Boundary terms in a cluster bound for the spinless t–V model on a chain with four-rings and five sites per cell at n = 1/2

Spinless fermions move on an infinite one-dimensional lattice with sites A, B, C, D and E in each cell. Each cell's bonds, with the far end's cell offset in brackets, are of four types:
  α: A–B
  β: B–C, B–D
  γ: C–E, D–E
  δ: B–E(1)
Coordination numbers are 1 for A, 4 for B, 2 for C and D, and 3 for E.

  H = Σ_bonds [−t T_ij + V q_i q_j],

with T_ij = c†_i c_j + h.c. and q_i = n_i − ½. Here t = 1 and V = 2. There are n = 1/2 fermions per site, or 5/2 per cell, and e is the ground-state energy per site.

Take the cluster B0 A1 B1 C1 D1 E1 C2 E2, with sites numbered 1 to 8 in that order. Sites are named by position, so B1 is site B of cell 1. Which equalities between the means of equivalent operators raise its lower bound on e most, once the weights of H's own terms are optimized?

Bounds are rounded outwards (lower ones down, upper ones up). Gaps and percentages come from the printed numbers.

Averaging a ground state over the lattice's symmetries keeps its energy and gives equivalent terms equal means. The equivalent sites are C ~ D. So if a cluster operator h has the same total coefficient, for each type of term, as one cell of H, then 5e = ⟨h⟩, which is at least the lowest level λ of h over all sectors of particle number. Particle–hole symmetry makes a chemical potential unnecessary. A cluster's means refer to the lowest state of h, or to a mixture if there are several. The cluster has the bonds α 23, β 34 35, γ 46 56 78, δ 16 38. Equal weights give
  h = −(T_23 + T_34 + T_35) − (2/3)(T_46 + T_56 + T_78) − 0.5(T_16 + T_38) + 2(q_2 q_3 + q_3 q_4 + q_3 q_5) + (4/3)(q_4 q_6 + q_5 q_6 + q_7 q_8) + (q_1 q_6 + q_3 q_8),
and e ≥ −0.96771. The largest sector has 70 states. Some of the means that should agree are (uncertified)
  T_46 0.379, T_56 0.379, T_78 0.965;
  q_4 q_6 −0.164, q_5 q_6 −0.164, q_7 q_8 −0.246;
  T_16 0.516, T_38 0.136;
  q_1 q_6 −0.197, q_3 q_8 −0.050.
The optimized weights round to
  h = −T_23 − 2(T_34 + T_35)/2 − 1.8(T_46 + T_56)/2 − 0.2 T_78 − 0.44 T_16 − 0.56 T_38 + 2 q_2 q_3 + 4(q_3 q_4 + q_3 q_5)/2 + 4.14(q_4 q_6 + q_5 q_6)/2 − 0.14 q_7 q_8 + 0.04 q_1 q_6 + 1.96 q_3 q_8.
With 0, 1, 2, … fermions the lowest levels are about 3.00, −2.09, −4.472, −4.468, −4.41, −4.468, −4.472, −2.09, 3.00. The proved minimum gives e ≥ −4.47223/5 ≥ −0.89445. A separate certificate, not shown, has less rounded coefficients, and its own minimum over all particle numbers gives −0.89373.

Upper bounds come from trial states. Uncorrelated sites, filled at random, have energy 0. A Hartree–Fock state in a doubled cell (densities that differ by up to 0.82 on equivalent sites) gives e ≤ −0.87444. A matrix-product state of bond dimension 16 gives e ≤ −0.87856. A gap is the distance from a lower bound to −0.87856, relative to the energy 0.87856 gained over the uncorrelated sites.

If operators F and G are equivalent in the lattice, a multiple of F − G may be added to h, and the best one forces ⟨F⟩ = ⟨G⟩. For the two types of operator whose means disagree most, among simple ones on up to three orbitals, imposing just the most violated relation gives
  q_1 q_4 − q_3 q_7, with mean 0.073: e ≥ −0.88279;
  q_6 T_15 − q_8 T_37, with mean 0.009: e ≥ −0.89353.
Each step below makes such trials and keeps the best, reoptimizing all coefficients. An arrow is a translation, and ~ another symmetry.
step | F | G | their sites | ⟨F⟩, ⟨G⟩ before | both after | lower bound | its rise as a share of the starting gap
1 | q_1 q_4 | q_3 q_7 | B0 C1 → B1 C2 | 0.176, 0.103 | 0.131 | −0.88279 | 72%
2 | q_1 q_5 | q_3 q_7 | B0 D1 ~ B1 C2 | 0.141, 0.131 | 0.134 | −0.88230 | 3.2%
3 | q_6 T_15 | q_8 T_37 | E1 B0 D1 ~ E2 B1 C2 | −0.049, −0.053 | −0.051 | −0.88226 | 0.3%

At step 2 the largest mismatch, 0.011 between q_1 T_48 and q_1 T_58, would have gained 0.00001, against 0.00049 for the one kept.

Optimizing the weights of H's terms imposes 8 relations and gives −0.89373. Whole families add to that:
family | more relations | lower bound | share of that gap closed
+ q_i q_j | 4 | −0.88230 | 75%
+ q_k T_ij | 20 | −0.89353 | 1.3%
+ the families on up to two orbitals together | 4 | −0.88230 | 75%
+ the families on up to three orbitals together | 24 | −0.88225 | 76%
The single families' largest mismatches at the optimized weights are q_1 q_4 0.176 against q_3 q_7 0.103; q_6 T_14 −0.047 against q_8 T_37 −0.056.
The last row took 0.2 s from a warm start, and the three chosen relations reach 99.9% of its gain over their starting point.

The gap 0.00369 of the best bound splits among the terms of H by the difference of their uncertified means:
term | coefficient per site | mean in the bound | in the best trial state | part of the gap
T_ij on α bonds | −0.2 | 0.55394 | 0.55901 | −0.0010
q_i q_j on α bonds | 0.4 | −0.20490 | −0.20825 | −0.0013
T_ij on β bonds | −0.4 | 0.30212 | 0.29463 | 0.0030
q_i q_j on β bonds | 0.8 | −0.15111 | −0.15349 | −0.0019
T_ij on γ bonds | −0.4 | 0.47426 | 0.46838 | 0.0024
q_i q_j on γ bonds | 0.8 | −0.18398 | −0.18717 | −0.0026
T_ij on δ bonds | −0.2 | 0.28358 | 0.26247 | 0.0042
q_i q_j on δ bonds | 0.4 | −0.13539 | −0.13308 | 0.0009

Result: −0.88225 ≤ e ≤ −0.87856, a gap of 0.42%. The lower bound comes from adding the families on up to three orbitals together, by a separate certificate that is not shown.